Choosing operators to bound an ionization energy: one C–H σ bond and two Si–C σ bonds of dimethylsilane with its C1–Si and Si–C3 bonds stretched to 2.45 Å

Dimethylsilane (C₂H₈Si, SMILES C[SiH2]C, with its heavy atoms numbered from the left), with its C1–Si and Si–C3 bonds stretched from 1.90 to 2.45 Å. Bond lengths in Å: C1–H5 1.09. We keep 6 electrons in 6 localized RHF/6-31G* orbitals, and freeze the other 28. Filled in the mean field: 1 = σ(C1–H5), 2 = σ(C1–Si), 3 = σ(Si–C3). Empty: 4 = σ*(C1–Si), 5 = σ*(Si–C3), 6 = σ*(C1–H5).

Let a_p and b_p remove an up and a down electron from orbital p, and E_pq = a_p†a_q + b_p†b_q. Then H = Σ h_pq E_pq + ½ Σ (pq|rs) (E_pq E_rs − δ_qr E_ps) is defined by these rounded integrals, with h_pq = h_qp and (pq|rs) = (qp|rs) = (rs|pq). Any others are set to zero. That can drop small repulsion integrals, apart from their mean field, which we add to h. With that and the rounding, this H is only a model of the active space. Energies are in millihartree.
h11 = −2358, h22 = −2050, h33 = −1661, h44 = −1655, h55 = −1319, h66 = −1469, h12 = −117, h13 = −1, h14 = −44, h15 = 7, h16 = −143, h23 = −48, h24 = −186, h25 = −12, h26 = −44, h34 = 75, h35 = −70, h45 = 83, h46 = −41, h56 = −10
(11|11) = 691, (11|22) = 358, (11|33) = 155, (11|44) = 338, (11|55) = 162, (11|66) = 635, (22|22) = 482, (22|33) = 222, (22|44) = 422, (22|55) = 241, (22|66) = 359, (33|33) = 482, (33|44) = 241, (33|55) = 422, (33|66) = 153, (44|44) = 407, (44|55) = 257, (44|66) = 341, (55|55) = 407, (55|66) = 160, (66|66) = 634
(12|12) = 17, (14|14) = 17, (16|16) = 154, (23|23) = 6, (24|24) = 117, (25|25) = 12, (26|26) = 16, (34|34) = 12, (35|35) = 117, (45|45) = 16, (46|46) = 16
(11|12) = 11, (11|14) = −3, (11|15) = −7, (11|16) = −3, (11|23) = −3, (11|24) = 117, (11|25) = −10, (11|26) = 26, (11|34) = −21, (11|35) = 19, (11|45) = −15, (11|46) = 7, (22|12) = 22, (22|14) = 20, (22|16) = 71, (22|23) = 5, (22|24) = 54, (22|25) = −11, (22|26) = 3, (22|34) = −28, (22|35) = 46, (22|45) = −13, (22|46) = 3, (33|12) = 5, (33|14) = 8, (33|16) = 8, (33|23) = 5, (33|24) = −46, (33|25) = 28, (33|34) = 11, (33|35) = −54, (33|45) = −13, (44|12) = 15, (44|14) = 14, (44|16) = 72, (44|23) = 5, (44|24) = 42, (44|25) = −8, (44|34) = −20, (44|35) = 50, (44|45) = −6, (55|12) = 5, (55|14) = 8, (55|16) = 11, (55|23) = 5, (55|24) = −50, (55|25) = 20, (55|34) = 8, (55|35) = −42, (55|45) = −6, (66|12) = 6, (66|14) = −4, (66|15) = −6, (66|16) = −14, (66|23) = −4, (66|24) = 121, (66|25) = −11, (66|26) = 19, (66|34) = −21, (66|35) = 19, (66|45) = −15
(12|14) = 15, (12|16) = 12, (12|24) = 9, (12|26) = 12, (12|46) = 13, (14|16) = 7, (14|26) = 11, (14|46) = 13, (16|23) = −3, (16|24) = 43, (16|25) = −5, (16|26) = −8, (16|34) = −5, (16|35) = 4, (16|45) = −3, (16|46) = −7, (23|24) = −12, (23|25) = 6, (23|34) = −6, (23|35) = 12, (23|45) = −5, (24|25) = −10, (24|26) = 3, (24|34) = −5, (24|35) = −16, (24|45) = −7, (25|34) = −4, (25|35) = −5, (25|45) = −10, (26|46) = 15, (34|35) = −10, (34|45) = 10, (35|45) = 7

Let E₁ be the lowest energy of this finite-basis H for 6 electrons with total spin 0 (sector 1), and E₂ that for 5 electrons with total spin 1/2 (sector 2), in the same orbitals. To bound E₂ − E₁ we need both energies from both sides. ⟨H⟩ is linear in the moments γ_pq = ⟨E_pq⟩ and Γ(pq|rs) = ⟨E_pq E_rs⟩ − δ_qr γ_ps, the spin-free one- and two-electron reduced density matrices (RDMs). As H is real, we can take the state to be real, with γ_pq = γ_qp and Γ(pq|rs) = Γ(rs|pq) = Γ(qp|sr). Minimizing ⟨H⟩ over all values of the moments that meet a chosen set of necessary conditions is a semidefinite program, and gives a lower bound (the variational 2-RDM method, or bootstrap).

Our operators are the excitations E_pq, the triplet excitations M_pq = √6 b_p†a_q, the singlet pairs S_pq = b_q a_p + b_p a_q, the triplet pairs T_pq = √6 a_q a_p, the hole pairs S† and T†, and c_p = √2 a_p and c†. The square roots only clear fractions. Averaging a state over all directions of its spin leaves γ and Γ unchanged, so we always do so, for trial states too. Then γ and Γ determine the averages of our operators' products. Normal ordering gives
⟨S_pq†S_rs⟩ = Γ(pr|qs) + Γ(ps|qr)
⟨T_pq†T_rs⟩ = Γ(pr|qs) − Γ(ps|qr)
For holes, add 2δ_pq w_rs + 2δ_rs w_pq − δ_ps w_rq − δ_rq w_ps to each Γ(pq|rs), where w = δ − γ.

The N-representability conditions that we impose are:
- Sum rules, two for the number of electrons and one for the total spin: in sector 1, Σ γ_pp = 6, Σ_r Γ(pq|rr) = 5γ_pq and Σ_r Γ(pr|rq) = −γ_pq, and in sector 2, Σ γ_pp = 5, Σ_r Γ(pq|rr) = 4γ_pq and Σ Γ(pq|qp) = −4.
- Box bounds: 0 ≤ γ_pp ≤ 2, 0 ≤ Γ(pp|qq) ≤ 4, and any other γ is within ±1 and Γ within ±2.
- ⟨A†A⟩ ≥ 0 for each single operator A above.
- The square O†O has ⟨O†O⟩ ≥ 0 for every real combination O of the operators in a chosen basis, so that their moment matrix ⟨A†B⟩ is positive semidefinite. It has a block for each type of operator, and the constant 1 counts as type E. Complete blocks give the P (S, T), Q (S†, T†) and G (E, M) conditions.

This H is small enough to diagonalize, so we do that first. To make a trial state for each sector, we take the main kets of its exact lowest state, and optimize and round their amplitudes. Each trial state, which we don't normalize, gives an upper bound. In its kets, pq creates the singlet pair a_p†b_q† + a_q†b_p†, pp creates a_p†b_p†, and a lone p creates a_p†.
ψ₁ = 500|11 22 33⟩ − 82|11 22 55⟩ − 81|11 33 44⟩ − 44|22 33 66⟩ + 13|11 44 55⟩ + 8|11 22 45⟩ + 8|11 33 45⟩ + 8|33 44 66⟩ − 7|11 23 44⟩ − 7|11 23 55⟩ + 7|11 24 35⟩ + 7|12 33 46⟩ + 7|22 55 66⟩ − 6|16 24 33⟩ − 5|12 33 44⟩ − 5|22 33 44⟩ − 4|11 22 44⟩ + 4|11 25 34⟩ − 4|11 33 55⟩ − 4|11 33 66⟩ − 4|12 33 66⟩ + 3|11 25 44⟩ − 3|11 34 55⟩ − 3|22 33 46⟩ + 2|16 24 55⟩
Its energy is U₁ ≈ −7646.317, and its correlation energy, counted from its first ket, is 57. The orbitals hold 1.98, 1.94, 1.95, 0.06, 0.05 and 0.02 electrons.

ψ₂ = 100|11 33 2⟩ − 76|11 22 3⟩ − 27|22 33 1⟩ + 15|11 33 4⟩ − 15|11 55 2⟩ + 13|11 22 5⟩ + 11|11 44 3⟩ − 10|11 34 2⟩ − 8|33 66 2⟩ + 7|22 66 3⟩ − 5|11 25 3⟩ + 5|11 35 2⟩ + 5|16 33 2⟩ + 4|11 45 2⟩ + 4|22 55 1⟩ − 4|24 33 1⟩ − 3|11 33 5⟩ − 3|11 45 3⟩ + 3|22 34 1⟩ − 2|11 22 4⟩ − 2|11 44 5⟩ − 2|11 55 4⟩ − 2|16 22 3⟩ − 2|16 33 4⟩ − 2|22 35 1⟩ + 2|33 44 1⟩ − 2|33 66 4⟩ + |11 24 3⟩ + |11 35 4⟩ − |12 46 3⟩ − |14 33 6⟩ + |16 24 3⟩ − |16 55 2⟩ + |22 33 4⟩ − |22 45 1⟩ − |22 66 5⟩ + |24 33 6⟩ + |34 66 2⟩ − |44 66 3⟩ + |55 66 2⟩
Its energy is U₂ ≈ −7271.340, and its correlation energy, counted from the determinant of its most occupied natural orbitals, is 51. The orbitals hold 1.94, 1.35, 1.59, 0.05, 0.05 and 0.02 electrons. We also solve each sector with complete blocks beforehand, and use those bounds and the exact energies to decide when to stop.

Each sector's gap is its U minus its lower bound, a gain is a rise of that bound, and the window on E₂ − E₁ is the sum of the two gaps. We use one basis for both sectors. We start from 73 operators, and add 4 by a quick search in sector 1 that, after each solve, takes the candidate with the highest estimated gain per operator. That gives this basis:
Complete blocks: E, M
Block S: S22, S33, S44, S55
The bounds are then −7654.30 and −7298.13.

At each step we look for single operators or groups of up to three that would rule out either sector's minimizer, and shortlist them by cheap estimates that use the trial states. We try each candidate by solving both sectors again, and keep the one that narrows the window most per operator. Those that we show or work through are picked afterwards: the winner, the best for each sector alone, and a sample that favours the better ones. We give each with the lowest eigenvalue that its block would have at each sector's minimizer. It can gain only where that is negative. Choices are made before rounding, and ties or very near ties are broken arbitrarily. Gains, losses and computed bounds follow from the rounded gaps, so a very small gain or loss shows as zero. Moments, matrix entries, weights and other diagnostics are each rounded from unrounded values, so they can disagree in the last digits, or show as zero when small. Numbers are computed in floating point unless they are called proved. Proved bounds are rounded outwards, and their differences come from the printed numbers. By the minimizer we mean the optimal moments, taken near their analytic centre if they aren't unique.

The dual solution is a certificate: it writes ⟨H⟩ as the bound plus nonnegative terms, such as weighted squares. A term's slack is its value in ψ, so the slacks add up to the gap and show where the bound, or ψ, falls short. In a tight certificate, an operator's square can therefore have a large weight only if the operator nearly annihilates ψ. A certificate's split into squares isn't unique, so squares that we quote in different places can come from different splits.

Step 1. The gaps are 7.98 and 26.79. We try 23 candidates, and show 9.
Sector 1. Slack in each block or other part of the certificate, leaving out any that rounds to zero: single operators 0.1, E 5.1, M 2.5, S 0.3.
Sector 1. Terms with most slack, taking at most one from each block: the square of E46 + 0.62 E12 + 0.59 E26 + 0.47 E14 + … with weight 62 has 1.6; the square of M14 + 0.83 M26 + 0.39 M66 + 0.26 M24 + … with weight 13 has 0.8.
Sector 1. The off-diagonal moments that lower the minimizer's energy most, relative to ψ₁, are Γ(16|16) = −0.206 (−0.174 in ψ₁; coefficient 154 in ⟨H⟩, counting every term with this moment), Γ(11|24) = −0.013 (0.000 in ψ₁; coefficient 234 in ⟨H⟩), Γ(24|24) = −0.337 (−0.314 in ψ₁; coefficient 117 in ⟨H⟩) and Γ(14|14) = −0.17 (−0.02 in ψ₁; coefficient 17 in ⟨H⟩).
Sector 2. Slack by part: box bounds 0.3, single operators 3.9, E 12.0, M 8.7, S 1.9.
Sector 2. Terms with most slack: the square of E33 + 0.91 E55 − 0.53 E24 − 1.8 + … with weight 241 has 4.2; the square of M12 + 0.93 M44 + 0.75 M14 − 0.46 M24 + … with weight 12 has 2.9; the square of S33† with weight 25 has 2.6.
The minimizer in sector 2 has Γ(24|24) = −0.19 (−0.10 in ψ₂; coefficient 117 in ⟨H⟩), Γ(34|54) = −0.017 (0.002 in ψ₂; coefficient 20 in ⟨H⟩), Γ(23|25) = −0.049 (−0.01 in ψ₂; coefficient 12 in ⟨H⟩), Γ(22|22) = 0.81, Γ(33|55) = 0, Γ(35|53) = 0 and Γ(44|44) = 0.044. For O = S35 + 0.9 S44 + 0.3 S22,
⟨O†O⟩ = [Γ(33|55) + Γ(35|53)] + 1.62Γ(44|44) + 0.18Γ(22|22) + 3.6Γ(34|54) + 1.2Γ(23|25) + 1.08Γ(24|24) = 0.000 + 0.071 + 0.146 − 0.061 − 0.059 − 0.205 = −0.108, against 0.054 in ψ₂.
add | eigenvalue in sector 1 | in sector 2 | gain in sector 1 | in sector 2
S11, S66 | −0.10 | −0.11 | 1.84 | 1.85
S14 | −0.0014 | −0.010 | 0.00 | 0.07
S16 | −0.0034 | −0.0051 | 0.02 | 0.09
S23 | −0.0027 | −0.034 | 0.05 | 0.52
S24 | −0.031 | −0.057 | 0.30 | 0.90
S35 | −0.028 | −0.060 | 0.26 | 1.81
S45 | −0.00052 | −0.0080 | 0.01 | 0.06
S56 | −0.00030 | −0.0023 | 0.00 | 0.01
S11†, S44†, S66† | −0.029 | −0.050 | 1.19 | 1.16
We keep S35, which takes a singlet pair from σ(Si–C3) and σ*(Si–C3). To see why S35 and S33 go together, note that S35|11 35 2⟩ = S33|11 33 2⟩ and S35|11 25 3⟩ = −0.5 S33|11 33 2⟩. In ψ₂, |11 35 2⟩, |11 25 3⟩ and |11 33 2⟩ have amplitudes 5, −5 and 100, so they cancel in S35 − 0.075 S33. Its square averages to 0.0011 in ψ₂, against 0.015 for S35 alone. The new certificate in sector 2 has S35 in the square of S35 − 0.39 S55 − 0.14 S33 + 0.1 S44 + …, with weight 88, and its cross terms with S35 supply −49 of the coefficient −108 of Γ(33|35) in ⟨H⟩.

Step 2. The gaps are 7.72 and 24.98. We try 24 candidates, and show 8.
The minimizer in sector 2 has Γ(33|33) = 1.09 (1.24 in ψ₂). For A = S33† and B = S55†,
⟨A†A⟩ = 4 − 4γ33 + 2Γ(33|33) = 0
⟨A†B⟩ = 2Γ(35|35) = −0.48, ⟨B†B⟩ = 4 − 4γ55 + 2Γ(55|55) = 3.83
So O = A + 0.1B has ⟨O†O⟩ = −0.058, against 0.067 in ψ₂.
add | eigenvalue 1 | eigenvalue 2 | gain 1 | gain 2
S11 | −0.026 | −0.029 | 0.68 | 0.79
S11, S66 | −0.10 | −0.11 | 1.82 | 1.88
S12 | −0.00070 | −0.0092 | 0.01 | 0.25
S24 | −0.033 | −0.052 | 0.45 | 1.33
S25 | −0.0024 | −0.015 | 0.03 | 0.31
S36 | −0.000007 | −0.0021 | 0.00 | 0.01
S46 | −0.00027 | −0.0015 | 0.00 | 0.00
S33†, S55† | −0.0022 | −0.059 | 0.01 | 1.82
We keep S11 and S66. Note that S66|33 66 2⟩ = S11|11 33 2⟩. These kets have amplitudes −8 and 100 in ψ₂, so they cancel in S66 + 0.08 S11. Its square averages to 0.00068 in ψ₂, against 0.027 for S66 alone. The new certificate in sector 2 has S11 in the square of S66 + 0.42 S44 + 0.15 S22 + 0.12 S11 + …, with weight 48, and its cross terms with S11 supply 9.3 of the coefficient 17 of Γ(14|14) in ⟨H⟩.

Step 3. The gaps are 5.90 and 23.10. We try 22 candidates, and show 9.
Sector 1. Off the diagonal, the energy is lowered most by Γ(11|24) = −0.018 (0.000 in ψ₁; coefficient 234 in ⟨H⟩), Γ(24|24) = −0.338 (−0.314 in ψ₁; coefficient 117 in ⟨H⟩), Γ(16|16) = −0.188 (−0.174 in ψ₁; coefficient 154 in ⟨H⟩) and Γ(14|14) = −0.10 (−0.02 in ψ₁; coefficient 17 in ⟨H⟩).
The minimizer in sector 2 has Γ(33|33) = 1.08 (1.24 in ψ₂). For A = S33† and B = S35†,
⟨A†A⟩ = 4 − 4γ33 + 2Γ(33|33) = 0
⟨A†B⟩ = −2γ35 + 2Γ(33|35) = 0.15, ⟨B†B⟩ = 2 − γ33 − γ55 + Γ(33|55) + Γ(35|53) = 0.40
So O = A − 0.3B has ⟨O†O⟩ = −0.054, against 0.045 in ψ₂.
add | eigenvalue 1 | eigenvalue 2 | gain 1 | gain 2
S12 | −0.0025 | −0.014 | 0.11 | 0.45
S15 | −0.000029 | −0.00082 | 0.00 | 0.03
S23 | −0.0040 | −0.037 | 0.12 | 0.51
S24 | −0.045 | −0.070 | 0.67 | 1.88
S26 | −0.00037 | −0.0061 | 0.01 | 0.04
S34 | −0.0021 | −0.025 | 0.03 | 0.51
S36 | −0.000028 | −0.0023 | 0.00 | 0.03
S22†, S33† | 0.11 | −0.25 | 0.00 | 1.10
S33†, S35† | 0.0025 | −0.051 | 0.00 | 1.94
We keep S24, which takes a singlet pair from σ(C1–Si) and σ*(C1–Si). Since S24 takes an electron from the nearly empty σ*(C1–Si), it nearly annihilates ψ₂, and its square averages to only 0.015 there. The new certificate in sector 2 has S24 in the square of S24 + 0.79 S44 + 0.51 S66 − 0.5 S35 + …, with weight 22, and its cross terms with S24 supply 70 of the coefficient 84 of Γ(24|44) in ⟨H⟩.

Step 4. The gaps are 5.23 and 21.22. We try 21 candidates, and show 11.
Sector 1. Terms with most slack: the square of E46 − 0.54 E33 − 0.53 E55 + 1.28 + … with weight 60 has 1.1; the square of S44 + 0.93 S66 + 0.59 S55 + 0.41 S35 + … with weight 21 has 0.5.
The minimizer in sector 2 has Γ(35|35) = −0.22 (−0.18 in ψ₂; coefficient 117 in ⟨H⟩) and Γ(33|33) = 1.09 (1.24 in ψ₂). For A = S35, B = S55, C = S33 and D = S15,
⟨A†A⟩ = Γ(33|55) + Γ(35|53) = 0.01212
⟨A†B⟩ = 2Γ(35|55) = −0.02077, ⟨B†B⟩ = 2Γ(55|55) = 0.09917
⟨A†C⟩ = 2Γ(33|35) = 0.12933, ⟨B†C⟩ = 2Γ(35|35) = −0.4481, ⟨C†C⟩ = 2Γ(33|33) = 2.1884
⟨A†D⟩ = Γ(13|55) + Γ(15|53) = 0.0084, ⟨B†D⟩ = 2Γ(15|55) = −0.0090, ⟨C†D⟩ = 2Γ(13|53) = 0.0450, ⟨D†D⟩ = Γ(11|55) + Γ(15|51) = 0.059
So O = A − 0.7B − 0.2C − 0.1D has ⟨O†O⟩ = −0.00042, against 0.0030 in ψ₂.
add | eigenvalue 1 | eigenvalue 2 | gain 1 | gain 2
S12 | −0.0026 | −0.024 | 0.12 | 0.90
S15 | −0.000022 | −0.00056 | 0.00 | 0.02
S16 | −0.012 | −0.0049 | 0.05 | 0.05
S23 | −0.0050 | −0.038 | 0.14 | 0.62
S26 | −0.00041 | −0.0063 | 0.00 | 0.08
S36 | −0.000076 | −0.0022 | 0.00 | 0.00
S46 | −0.0018 | −0.013 | 0.03 | 0.07
S22†, S33† | 0.074 | −0.23 | 0.00 | 0.95
S33†, S35† | 0.0019 | −0.053 | 0.00 | 1.97
T16, T24 | −0.0053 | −0.011 | 0.19 | 0.15
T24†, T25†, T35† | −0.017 | 0.33 | 0.15 | 0.00
We keep S12, which takes a singlet pair from σ(C1–H5) and σ(C1–Si).

Step 5. The gaps are 5.11 and 20.32. We try 20 candidates, and show 8.
The minimizer in sector 2 has Γ(23|23) = −0.11 (−0.01 in ψ₂; coefficient 6 in ⟨H⟩), Γ(33|33) = 1.09 (1.24 in ψ₂), γ22 = 1.40 (1.35 in ψ₂), γ33 = 1.54 and Γ(22|22) = 0.80. For O = S22† + S33†,
⟨O†O⟩ = [4 − 4γ22 + 2Γ(22|22)] + [4 − 4γ33 + 2Γ(33|33)] + 4Γ(23|23) = 0.00 + 0.02 − 0.44 = −0.42, against 0.16 in ψ₂.
add | eigenvalue 1 | eigenvalue 2 | gain 1 | gain 2
S13 | −0.00013 | −0.0022 | 0.00 | 0.08
S15 | −0.000034 | −0.0018 | 0.00 | 0.05
S23 | −0.0052 | −0.039 | 0.15 | 0.58
S36 | −0.000045 | −0.0043 | 0.00 | 0.02
S11†, S22†, S44† | −0.031 | −0.16 | 0.16 | 1.40
S22†, S33† | 0.074 | −0.23 | 0.00 | 0.99
S33†, S35† | 0.0022 | −0.054 | 0.00 | 1.95
T24†, T25†, T35† | −0.017 | 0.32 | 0.14 | 0.00
We keep S33† and S35†. Note that S33†|11 22 5⟩ = −2 S35†|11 22 3⟩. These kets have amplitudes 13 and −76 in ψ₂, so they cancel in S33† − 0.34 S35†. Its square averages to 0.043 in ψ₂, against 0.10 for S33† alone. The new certificate in sector 2 has S35† in the square of S33† − 0.34 S35†, with weight 43, and its cross terms with S35† supply −59 of the coefficient −108 of Γ(33|35) in ⟨H⟩.

Step 6. The gaps are 5.11 and 18.37. We try 25 candidates, and show 9.
Sector 2. Slack by part: single operators 1.3, E 7.5, M 5.4, S 2.4, S† 1.8.
Sector 2. Terms with most slack: the square of E33 + 0.96 E55 − 0.6 E24 − 2.14 + … with weight 257 has 2.9; the square of M44 + M12 + 0.73 M14 + 0.67 M16 + … with weight 10 has 1.9.
Sector 2. Off the diagonal, the energy is lowered most by Γ(35|35) = −0.25 (−0.18 in ψ₂; coefficient 117 in ⟨H⟩), γ12 = 0.187 (0.163 in ψ₂; coefficient −234 in ⟨H⟩) and Γ(24|24) = −0.15 (−0.10 in ψ₂; coefficient 117 in ⟨H⟩).
The minimizer in sector 1 has Γ(23|23) = −0.016 (0.006 in ψ₁; coefficient 6 in ⟨H⟩) and Γ(25|25) = −0.09 (−0.02 in ψ₁; coefficient 12 in ⟨H⟩). For A = S22†, B = S33†, C = S44† and D = S55†,
⟨A†A⟩ = 4 − 4γ22 + 2Γ(22|22) = 0.10
⟨A†B⟩ = 2Γ(23|23) = −0.032, ⟨B†B⟩ = 4 − 4γ33 + 2Γ(33|33) = 0.11
⟨A†C⟩ = 2Γ(24|24) = −0.65, ⟨B†C⟩ = 2Γ(34|34) = −0.15, ⟨C†C⟩ = 4 − 4γ44 + 2Γ(44|44) = 3.87
⟨A†D⟩ = 2Γ(25|25) = −0.18, ⟨B†D⟩ = 2Γ(35|35) = −0.65, ⟨C†D⟩ = 2Γ(45|45) = 0.05, ⟨D†D⟩ = 4 − 4γ55 + 2Γ(55|55) = 3.88
So O = A + B + 0.2C + 0.2D has ⟨O†O⟩ = −0.19, against 0.016 in ψ₁.
add | eigenvalue 1 | eigenvalue 2 | gain 1 | gain 2
S23 | −0.0052 | −0.064 | 0.15 | 0.70
S25 | −0.0032 | −0.0094 | 0.08 | 0.08
S12† | 0.0021 | −0.024 | 0.00 | 0.11
S22†, S44† | −0.032 | −0.20 | 0.23 | 1.12
S22†, S44†, S55† | −0.092 | −0.23 | 0.63 | 3.52
S34† | 0.0017 | −0.0030 | 0.00 | 0.07
S45† | 0.0022 | −0.0037 | 0.00 | 0.10
S55† | −0.0010 | −0.056 | 0.00 | 2.78
T16, T24 | −0.0053 | −0.0095 | 0.16 | 0.13
We keep S55†, which puts a singlet pair into σ*(Si–C3). The new certificate in sector 2 has S55† in the square of S33† − 0.32 S35† + 0.11 S55†, with weight 60, and its cross terms with S55† supply 25 of the coefficient 117 of Γ(35|35) in ⟨H⟩.

Step 7. The gaps are 5.11 and 15.59. We try 24 candidates, and show 7.
The minimizer in sector 2 has Γ(12|12) = −0.057 (0.00 in ψ₂; coefficient 17 in ⟨H⟩), Γ(11|11) = 1.83 (1.89 in ψ₂), γ22 = 1.374 (1.355 in ψ₂), γ11 = 1.914, γ44 = 0.06, Γ(14|14) = −0.05, Γ(22|22) = 0.748, Γ(24|24) = −0.15 and Γ(44|44) = 0.04. For O = S22† + 0.9 S11† + 0.1 S44†,
⟨O†O⟩ = [4 − 4γ22 + 2Γ(22|22)] + 0.81[4 − 4γ11 + 2Γ(11|11)] + 0.01[4 − 4γ44 + 2Γ(44|44)] + 3.6Γ(12|12) + 0.4Γ(24|24) + 0.36Γ(14|14) = 0.00 + 0.00 + 0.04 − 0.21 − 0.06 − 0.02 = −0.25, against 0.12 in ψ₂.
add | eigenvalue 1 | eigenvalue 2 | gain 1 | gain 2
S23 | −0.0052 | −0.082 | 0.15 | 0.88
S34 | −0.0042 | −0.012 | 0.10 | 0.13
S11† | −0.012 | −0.032 | 0.00 | 0.04
S11†, S22†, S44† | −0.091 | −0.21 | 0.76 | 1.46
S22† | −0.029 | −0.12 | 0.16 | 0.45
S22†, S44† | −0.090 | −0.14 | 0.63 | 0.74
T24†, T25†, T35† | −0.016 | 0.23 | 0.15 | 0.00
We keep S23, which takes a singlet pair from σ(C1–Si) and σ(Si–C3). The new certificate in sector 2 has S23 in the square of S55 + 0.58 S44 + 0.4 S35 − 0.13 S23 + …, with weight 31, and its cross terms with S23 supply −10 of the coefficient −10 of Γ(24|34) in ⟨H⟩.

Step 8. The gaps are 4.96 and 14.71. We try 25 candidates, and show 9.
The minimizer in sector 1 has Γ(12|64) = −0.008 (−0.001 in ψ₁; coefficient 26 in ⟨H⟩). For A = T16 and B = T24,
⟨A†A⟩ = Γ(11|66) − Γ(16|61) = 0
⟨A†B⟩ = Γ(12|64) − Γ(14|62) = −0.0093, ⟨B†B⟩ = Γ(22|44) − Γ(24|42) = 0.011
So O = A + 0.6B has ⟨O†O⟩ = −0.0072, against 0.0026 in ψ₁.
add | eigenvalue 1 | eigenvalue 2 | gain 1 | gain 2
S13 | −0.00017 | −0.010 | 0.01 | 0.11
S11†, S22† | −0.030 | −0.16 | 0.15 | 1.02
S11†, S22†, S24† | −0.039 | −0.18 | 0.31 | 1.99
S11†, S22†, S44† | −0.084 | −0.18 | 0.68 | 1.30
S22†, S44† | −0.082 | −0.11 | 0.55 | 0.70
S34† | −0.0015 | −0.0083 | 0.02 | 0.25
S44† | −0.0036 | −0.00017 | 0.04 | 0.01
T16, T24 | −0.0053 | −0.0056 | 0.17 | 0.09
T24†, T25†, T35† | −0.017 | 0.19 | 0.15 | 0.00
We keep S11†, S22† and S24†. Note that S22†|11 33 4⟩ = −2 S24†|11 33 2⟩. These kets have amplitudes 15 and 100 in ψ₂, so they cancel in S22† + 0.3 S24†. Its square averages to 0.031 in ψ₂, against 0.090 for S22† alone. The new certificate in sector 2 has S24† in the square of S22† − 0.97 S33† + 0.64 S11† + 0.44 S24† + …, with weight 8.5, and its cross terms with S24† supply 10 of the coefficient 30 of Γ(12|14) in ⟨H⟩.

Step 9. The gaps are 4.65 and 12.72. We try 27 candidates, and show 7.
Sector 2. Slack by part: single operators 0.4, E 6.2, M 3.5, S 1.4, S† 1.2.
Sector 2. Off the diagonal, the energy is lowered most by Γ(11|24) = 0.06 (0.09 in ψ₂; coefficient 234 in ⟨H⟩), Γ(24|24) = −0.15 (−0.10 in ψ₂; coefficient 117 in ⟨H⟩), Γ(16|16) = −0.178 (−0.158 in ψ₂; coefficient 154 in ⟨H⟩) and Γ(35|35) = −0.210 (−0.184 in ψ₂; coefficient 117 in ⟨H⟩).
The minimizer in sector 2 has γ22 = 1.386 (1.355 in ψ₂). For A = S22†, B = S24† and C = S44†,
⟨A†A⟩ = 4 − 4γ22 + 2Γ(22|22) = 0.051
⟨A†B⟩ = −2γ24 + 2Γ(22|24) = −0.158, ⟨B†B⟩ = 2 − γ22 − γ44 + Γ(22|44) + Γ(24|42) = 0.59
⟨A†C⟩ = 2Γ(24|24) = −0.30, ⟨B†C⟩ = −2γ24 + 2Γ(24|44) = −0.07, ⟨C†C⟩ = 4 − 4γ44 + 2Γ(44|44) = 3.85
So O = A + 0.3B + 0.1C has ⟨O†O⟩ = −0.016, against 0.022 in ψ₂.
add | eigenvalue 1 | eigenvalue 2 | gain 1 | gain 2
S16 | −0.011 | −0.0090 | 0.03 | 0.24
S34 | −0.0042 | −0.016 | 0.07 | 0.25
S16† | −0.0086 | −0.000036 | 0.04 | 0.00
S23† | −0.00043 | −0.0068 | 0.01 | 0.06
S26† | −0.0035 | −0.00029 | 0.01 | 0.00
S34† | −0.0016 | −0.00076 | 0.04 | 0.02
S44† | −0.061 | −0.028 | 0.52 | 0.53
We keep S44†, which puts a singlet pair into σ*(C1–Si). The new certificate in sector 2 has S44† in the square of S22† + 0.43 S11† + 0.37 S33† + 0.09 S44† + …, with weight 16, and its cross terms with S44† supply 2.7 of the coefficient 17 of Γ(14|14) in ⟨H⟩.

Step 10. The gaps are 4.13 and 12.19. We try 28 candidates, and show 8.
The minimizer in sector 1 has Γ(12|64) = −0.010 (−0.001 in ψ₁; coefficient 26 in ⟨H⟩), Γ(11|66) = 0.002, Γ(14|62) = 0.002, Γ(16|61) = 0.002, Γ(22|44) = 0.006 and Γ(24|42) = 0.000. For O = T16 + 0.8 T24,
⟨O†O⟩ = [Γ(11|66) − Γ(16|61)] + 0.64[Γ(22|44) − Γ(24|42)] + 1.6[Γ(12|64) − Γ(14|62)] = 0.0000 + 0.0038 − 0.0192 = −0.0154, against 0.0038 in ψ₁.
add | eigenvalue 1 | eigenvalue 2 | gain 1 | gain 2
S34 | −0.0023 | −0.018 | 0.04 | 0.24
S45 | −0.00074 | −0.018 | 0.01 | 0.25
S46 | −0.0084 | −0.0052 | 0.01 | 0.02
S13† | −0.0010 | −0.011 | 0.00 | 0.03
S66† | −0.023 | −0.023 | 0.50 | 0.45
T16, T23, T24 | −0.010 | −0.017 | 0.42 | 0.55
T16, T24 | −0.010 | −0.015 | 0.42 | 0.52
T24†, T35† | −0.040 | 1.1 | 0.11 | 0.00
We keep S66†, which puts a singlet pair into σ*(C1–H5). Note that S11†|22 33 66⟩ = S66†|11 22 33⟩. These kets have amplitudes −44 and 500 in ψ₁, so they cancel in S11† + 0.088 S66†. Its square averages to 0.00076 in ψ₁, against 0.031 for S11† alone. The new certificate in sector 1 has S66† in the square of S11† + 0.18 S22† + 0.1 S66† + 0.08 S24† + …, with weight 52, and its cross terms with S66† supply 3.7 of the coefficient 16 of Γ(26|26) in ⟨H⟩.

Step 11. The gaps are 3.63 and 11.74. We try 25 candidates, and show 8.
The minimizer in sector 2 has Γ(12|64) = −0.012 (0.000 in ψ₂; coefficient 26 in ⟨H⟩). For A = S16, B = S24 and C = S11,
⟨A†A⟩ = Γ(11|66) + Γ(16|61) = 0.0077
⟨A†B⟩ = Γ(12|64) + Γ(14|62) = −0.0119, ⟨B†B⟩ = Γ(22|44) + Γ(24|42) = 0.028
⟨A†C⟩ = 2Γ(11|16) = 0.146, ⟨B†C⟩ = 2Γ(12|14) = −0.059, ⟨C†C⟩ = 2Γ(11|11) = 3.73
So O = A + 0.3B − 0.03C has ⟨O†O⟩ = −0.0013, against 0.0040 in ψ₂.
add | eigenvalue 1 | eigenvalue 2 | gain 1 | gain 2
S13, S34 | −0.0018 | −0.026 | 0.03 | 0.44
S16 | −0.0064 | −0.010 | 0.29 | 0.28
S46 | −0.0052 | −0.0087 | 0.01 | 0.04
S15† | −0.0012 | −0.0046 | 0.00 | 0.08
S16† | −0.011 | −0.0035 | 0.25 | 0.07
S34†, S45† | −0.0057 | −0.016 | 0.15 | 0.33
S45† | −0.0057 | −0.011 | 0.09 | 0.28
T16, T24 | −0.010 | −0.013 | 0.44 | 0.38
We keep S16, which takes a singlet pair from σ(C1–H5) and σ*(C1–H5). Since S16 takes an electron from the nearly empty σ*(C1–H5), it nearly annihilates ψ₁, and its square averages to only 0.0031 there. The new certificate in sector 1 has S16 in the square of S16 + 0.73 S24 + 0.14 S44 + 0.03 S22 + …, with weight 61, and its cross terms with S16 supply 7.5 of the coefficient 24 of Γ(12|62) in ⟨H⟩.

Step 12. The gaps are 3.34 and 11.46. We try 24 candidates, and show 9.
Sector 1. Slack by part: single operators 0.10, E 1.78, M 0.82, S 0.40, S† 0.24.
Sector 2. Terms with most slack: the square of E55 + 0.99 E33 − 0.63 E24 − 2.39 + … with weight 261 has 2.1; the square of M16 − 0.9 M44 + 0.49 M66 + 0.45 M54 + … with weight 12 has 1.2; the square of S33† − 0.34 S35† + 0.22 S22† + 0.11 S55† + … with weight 49 has 0.8.
The minimizer in sector 2 has Γ(33|33) = 1.18 (1.24 in ψ₂). For A = S33†, B = S35†, C = S55† and D = S45†,
⟨A†A⟩ = 4 − 4γ33 + 2Γ(33|33) = 0.1024
⟨A†B⟩ = −2γ35 + 2Γ(33|35) = 0.1483, ⟨B†B⟩ = 2 − γ33 − γ55 + Γ(33|55) + Γ(35|53) = 0.391
⟨A†C⟩ = 2Γ(35|35) = −0.4214, ⟨B†C⟩ = −2γ35 + 2Γ(35|55) = −0.054, ⟨C†C⟩ = 4 − 4γ55 + 2Γ(55|55) = 3.84
⟨A†D⟩ = 2Γ(34|35) = 0.145, ⟨B†D⟩ = −γ34 + Γ(34|55) + Γ(35|54) = 0.108, ⟨C†D⟩ = −2γ45 + 2Γ(45|55) = 0.00, ⟨D†D⟩ = 2 − γ44 − γ55 + Γ(44|55) + Γ(45|54) = 1.90
So O = A − 0.35B + 0.1C − 0.06D has ⟨O†O⟩ = −0.0016, against 0.012 in ψ₂.
add | eigenvalue 1 | eigenvalue 2 | gain 1 | gain 2
S14 | −0.0019 | −0.0070 | 0.01 | 0.30
S15 | −0.000034 | −0.0024 | 0.00 | 0.05
S25 | −0.0015 | −0.010 | 0.03 | 0.07
S45 | −0.0010 | −0.021 | 0.01 | 0.29
S15† | −0.00047 | −0.0038 | 0.00 | 0.06
S34† | −0.0029 | −0.0034 | 0.06 | 0.04
S45† | −0.0061 | −0.011 | 0.10 | 0.28
T16, T24 | −0.0068 | −0.0087 | 0.24 | 0.25
T16†, T24† | −0.0066 | 0.17 | 0.08 | 0.00
We keep S45†, which puts a singlet pair into σ*(C1–Si) and σ*(Si–C3). The new certificate in sector 2 has S45† in the square of S33† + 0.36 S22† − 0.33 S35† − 0.05 S45† + …, with weight 42, and its cross terms with S45† supply −7.6 of the coefficient −20 of Γ(34|35) in ⟨H⟩.

Step 13. The gaps are 3.24 and 11.18. We try 24 candidates, and show 6.
The minimizer in sector 1 has Γ(12|64) = −0.007 (−0.001 in ψ₁; coefficient 26 in ⟨H⟩), Γ(14|62) = 0.0030 (0.0000 in ψ₁; coefficient 22 in ⟨H⟩), Γ(11|66) = 0.002, Γ(16|61) = 0.002, Γ(22|44) = 0.006 and Γ(24|42) = 0.000. For O = T16 + 0.7 T24,
⟨O†O⟩ = [Γ(11|66) − Γ(16|61)] + 0.49[Γ(22|44) − Γ(24|42)] + 1.4[Γ(12|64) − Γ(14|62)] = 0.0000 + 0.0029 − 0.0140 = −0.0111, against 0.0031 in ψ₁.
add | eigenvalue 1 | eigenvalue 2 | gain 1 | gain 2
S45 | −0.0013 | −0.025 | 0.00 | 0.39
S25† | −0.0086 | −0.0044 | 0.05 | 0.03
S46† | −0.00038 | −0.00072 | 0.01 | 0.02
S56† | −0.00049 | −0.00021 | 0.00 | 0.00
T16, T24 | −0.0074 | −0.0086 | 0.24 | 0.26
T16, T24, T45 | −0.0074 | −0.013 | 0.24 | 0.30
We keep S45, which takes a singlet pair from σ*(C1–Si) and σ*(Si–C3).

With 17 operators added, the gaps are 3.24 and 10.79. We stop here to keep the program small. Complete blocks would leave 2.382 and 8.66. This is what each of the earlier choices is now worth:
operators | loss in sector 1 if removed | in sector 2
S35 | 0.22 | 4.08
S11, S66 | 0.79 | 1.55
S24 | 0.63 | 1.85
S12 | 0.04 | 1.00
S33†, S35† | 0.73 | 5.14
S55† | 0.47 | 2.24
S23 | 0.03 | 0.67
S11†, S22†, S24† | 1.57 | 3.19
S44† | 1.21 | 0.60
S66† | 0.46 | 0.48
S16 | 0.30 | 0.31
S45† | 0.09 | 0.38

The sum-of-squares certificate for the conditions that we chose, rounded to rational numbers and verified in exact arithmetic, proves E₁ ≥ −7649.56. These are some of its main squares:
weight | operator | slack
492 | E55 + E33 + 0.56 E44 − 3.08 + … | 0.40
400 | E16 + 0.11 E24 + 0.1 E61 − 0.15 + … | 0.27
177 | E35 + 0.24 E44 + 0.23 E22 − 0.45 + … | 0.16
125 | E22 + 0.97 E44 + 0.31 E12 − 2 + … | 0.32

The sum-of-squares certificate for the conditions that we chose, rounded to rational numbers and verified in exact arithmetic, proves E₂ ≥ −7282.14. These are some of its main squares:
weight | operator | slack
416 | E16 + 0.13 E24 + 0.1 E61 + 0.08 + … | 0.8
306 | E33 + 0.97 E55 + 0.65 E44 − 2.45 + … | 1.7
66 | E22 + 0.88 E44 − 0.42 E34 − 1.68 + … | 0.8
56 | S33† − 0.34 S35† + 0.11 S55† − 0.08 S24† + … | 0.7

With the trial states, we have proved −7649.56 ≤ E₁ ≤ −7646.31 and −7282.14 ≤ E₂ ≤ −7271.33, and so 364.17 ≤ E₂ − E₁ ≤ 378.23. In particular, sector 1 is the lower. This holds for this rounded H, and is not a bound for the real molecule. Our earlier diagonalization gave E₂ − E₁ ≈ 373.47.